Rydberg blockade on a 16-site patch of the square lattice, at detuning Δ = 0

16 atoms sit on a square grid of spacing 1 (dots are empty):
  .  1  2  3  .
  4  5  6  7  8
  9 10 11 12 13
  .  . 14 15  .
  .  . 16  .  .
A radius of 1.6 blockades 41 pairs. No such pair may be doubly excited. In units of half the Rabi frequency, H = −Σ σˣᵢ − Δk on the allowed configurations, where k counts excited atoms and Δ = 0. Bound the lowest energy E₀.

Bounds, including those on Hψ/ψ, ⟨k⟩ and the cliques' levels, are rounded outwards (lower ones down, upper ones up). Widths come from the printed bounds.

Keeping the blockade only inside the cliques {1}, {2,3,6,7}, {4,5,9,10}, {8,13}, {11,12,14,15}, {16} enlarges the space, which can only lower the energy. Each clique is then a superatom whose drive grows as √size, with lowest level −√4 = −2, −√2 > −1.415 and −√1 = −1, so E₀ ≥ −3×2 − 1.415 − 2×1 = −9.415.

Off-diagonal elements are ≤ 0, so E₀ ≥ min Hψ/ψ for any ψ > 0 (Barta). The N(k) configurations with k excitations leave at most F(k) atoms free to be excited. Take ψ = 0.61ᵏ. Then Hψ/ψ (last column) is lowest for an excited set that leaves the most free:
k | N | such a set | its free atoms | F | −k/0.61 − 0.61F ≥
0 | 1 | {} | {1…16} | 16 | −9.76
1 | 16 | {16} | {1…13} | 13 | −9.57
2 | 79 | {1,9} | {3,7,8,11…16} | 9 | −8.77
3 | 144 | {1,3,9} | {11…16} | 6 | −8.58
4 | 89 | {1,3,9,13} | {11,14,16} | 3 | −8.39
5 | 16 | {1,3,9,11,13} | {16} | 1 | −8.81
6 | 1 | {1,3,9,11,13,16} | {} | 0 | −9.84
So this ψ gives E₀ ≥ −9.84. From above, ψ = 0.5ᵏ weights the rows by N×0.25ᵏ ≈ 1, 4, 4.94, 2.25, 0.348, 0.0156, 0.000244. The unrounded weights give ⟨k⟩ ≥ 1.760, so E₀ ≤ −(2/0.5)⟨k⟩ ≤ −7.04.

Now let ψ be any function of k. Barta gives E₀ ≥ −8.8 if every ratio r(k) = ψ(k+1)/ψ(k) has F(k)r(k) ≤ 8.8 − k/r(k−1). Rounding each down:
  r(0) = 8.8/16 → 0.55
  r(1) = (8.8 − 1/0.55)/13 → 0.537
  r(2) = (8.8 − 2/0.537)/9 → 0.563
  r(3) = (8.8 − 3/0.563)/6 → 0.578
  r(4) = (8.8 − 4/0.578)/3 → 0.626
  r(5) = (8.8 − 5/0.626)/1 → 0.812
and finally 8.8 − 6/0.812 ≈ 1.4 ≥ 0. This is a tridiagonal eigenproblem with squared off-diagonals (k+1)F(k) = 16, 26, 27, 24, 15, 6. Rayleigh's upper bound replaces F(k) by its mean (k+1)N(k+1)/N(k), giving 16, 2²×79/16 ≈ 19.8, 3²×144/79 ≈ 16.4, 4²×89/144 ≈ 9.89, 5²×16/89 ≈ 4.49, 6²×1/16 ≈ 2.25.

Barta's and Rayleigh's bounds, each optimized separately, with parameters counted after symmetry and widths relative to the 7.3063 that driving provably gains:
  ψ(k), from the two tridiagonal eigenvalues (6 parameters): [−8.7914, −7.0726], 24%
  a factor per excited atom (16 parameters): [−8.5565, −7.2722], 18%
  × a function of k (21 parameters): [−7.9002, −7.2839], 8.4%
  × a factor per free atom (35 parameters, 0.1 s): [−7.4359, −7.3044], 1.8%
  × pair factors at distance 2 in the blockade graph (75 parameters, 0.5 s): [−7.3673, −7.3052], 0.85%
  eigenvector (all 346 configurations): [−7.3064, −7.3063]

Eigenvectors also give E₀ ≥ −6.8231 at Δ = −0.25 and −7.8523 at 0.25. By concavity in Δ, the ground state's ⟨k⟩ lies between 4(7.3063 − 6.8231) = 1.9328 and 4(7.8523 − 7.3063) = 2.184.